Quantum Max Cut on a graph with 10 vertices and 17 edges

On 10 qubits, hᵢⱼ = (1 − SWAPᵢⱼ)/2 projects on a singlet. Bound the top eigenvalue λ of Σ hᵢⱼ over the 17 edges 1–2, 1–6, 2–3, 3–4, 3–10, 4–5, 4–7, 4–9, 5–6, 5–8, 5–9, 6–7, 7–8, 7–10, 8–9, 8–10, 9–10.

Bounds are rounded outwards (lower ones down, upper ones up). Percentages come from the printed bounds, and the share of λ that the matching achieves is rounded down.

Any state's score bounds λ from below. A maximum cut, {1,3,5,7,9} | {2,4,6,8,10}, misses 5–9, 8–10, and scores 15/2 as a product state. Singlets on the matching 1–2, 3–10, 4–9, 5–8, 6–7 leave 1/4 on the other edges, and score 5 + 12/4 = 8.

From above, a star of d edges has Σh ≤ (d+1)/2, so the positive parts of 2⟨h⟩ − 1 form a fractional matching. Its dual, yᵢ + yⱼ ≥ 1 with y = 1/2 on every vertex, gives λ ≤ (17 + 5)/2 = 11.

Squares of Hermitian operators are nonnegative, and expand by h² = h and {hᵢⱼ, hᵢₖ} = (hᵢⱼ + hᵢₖ − hⱼₖ)/2. Images are under (1 2)(3 6)(4 7)(5 10)(8 9).
  (3 − 2(h₁,₂ + h₁,₆))² = 9 − 6(h₁,₂ + h₁,₆) − 2h₂,₆, weight 24, 2 images
  (8 − 3(h₃,₄ + h₄,₅ + h₄,₇) − 4h₄,₉)² = 64 − 24(h₃,₄ + h₄,₅ + h₄,₇) − 30h₄,₉ − 4.5(h₃,₅ + h₃,₇ + h₅,₇) − 6(h₃,₉ + h₅,₉ + h₇,₉), weight 6, 2 images
  (9 − 4(h₁,₆ + h₆,₇) − 5h₅,₆)² = 81 − 38(h₁,₆ + h₆,₇) − 45h₅,₆ − 10(h₁,₅ + h₅,₇) − 8h₁,₇, weight 4, 2 images
  (2 − (h₄,₉ + h₅,₉ + h₈,₉ + h₉,₁₀))² = 4 − 1.5(h₄,₉ + h₅,₉ + h₈,₉ + h₉,₁₀) − 0.5(h₄,₅ + h₄,₈ + h₄,₁₀ + h₅,₈ + h₅,₁₀ + h₈,₁₀), weight 61, 2 images
  (5 − 2(h₃,₁₀ + h₇,₁₀ + h₈,₁₀) − 3h₉,₁₀)² = 25 − 9(h₃,₁₀ + h₇,₁₀ + h₈,₁₀) − 12h₉,₁₀ − 2(h₃,₇ + h₃,₈ + h₇,₈) − 3(h₃,₉ + h₇,₉ + h₈,₉), weight 13, 2 images
  (3 − 2(h₅,₈ + h₅,₉ + h₈,₉))² = 9 − 6(h₅,₈ + h₅,₉ + h₈,₉), weight 3, 2 images
The weighted sum is ≥ 0, with constant 2×24×9 + 2×6×64 + 2×4×81 + 2×61×4 + 2×13×25 + 2×3×9 = 3040. Dropping non-edges, each coefficient of −h should reach 296:
  1–2: 2×24×6 = 288, short by 8
  1–6, 2–3: 24×6 + 4×38 = 296
  3–4, 6–7: 6×24 + 4×38 = 296
  3–10, 5–6: 4×45 + 13×9 = 297
  4–5, 7–10: 6×24 + 61×0.5 + 13×9 = 291.5, short by 4.5 each
  4–7: 2×6×24 = 288, short by 8
  4–9, 7–8: 6×30 + 61×1.5 + 13×2 = 297.5
  5–8, 9–10: 61×0.5 + 61×1.5 + 13×12 + 3×6 = 296
  5–9, 8–10: 6×6 + 61×1.5 + 61×0.5 + 13×9 + 3×6 = 293, short by 3 each
  8–9: 2×61×1.5 + 2×13×3 + 2×3×6 = 297
Since h ≤ 1, λ ≤ (3040 + 31)/296 = 10.375.

Diagonalization certifies 9.72951 ≤ λ ≤ 9.72952. Measured from the lower end, the stars are 13% off and these squares 6.6%. At level k of a hierarchy, a semidefinite program finds the best sum of squares of degree-k polynomials in Paulis or swaps:
  Pauli level 1 (25 moments): λ ≤ 14.0001, 44% off
  swap level 1 (355 moments): λ ≤ 9.8168, 0.90% off
  Pauli level 2 (355 moments, 0.2 s): λ ≤ 9.7501, 0.21% off
  swap level 1 plus products of two edges (1390 moments, 3 s): λ ≤ 9.72952, <0.001% off

Uncertified ⟨h⟩ at swap level 1 (in brackets, the top eigenstate), for one edge of each symmetry class: 0.77 (0.79) on 1–2, 0.65 (0.62) on 1–6, 0.61 (0.61) on 3–4, 0.66 (0.66) on 3–10, 0.54 (0.56) on 4–5, 0.61 (0.59) on 4–7, 0.63 (0.64) on 4–9, 0.72 (0.71) on 5–8, 0.12 (0.09) on 5–9, 0.55 (0.57) on 8–9. The relaxation puts 7.506 on the 21 pairs within {3,4,5,7,8,9,10}, where a total spin ≥ 1/2 allows (7 − 1)(7 + 3)/8 = 7.5. That constraint with its symmetry images gains almost nothing.

Total spin 5 scores 0. For each lower total spin S, the top eigenvalue, and its bound from swap level 1 with ⟨hS²⟩ = S(S+1)⟨h⟩ imposed:
  S = 4, irrep [9,1], dimension 10 − 1 = 9: 3.316; bound 3.320
  S = 3, irrep [8,2], dimension 45 − 10 = 35: 5.834; bound 5.987
  S = 2, irrep [7,3], dimension 120 − 45 = 75: 7.748; bound 7.962
  S = 1, irrep [6,4], dimension 210 − 120 = 90: 9.094; bound 9.248
  S = 0, irrep [5,5], dimension 252 − 210 = 42: 9.730; bound 9.797
Only S = 0 has a bound reaching λ.

By the printed squares alone, the matching achieves 8/10.375 ≥ 77.1% of λ.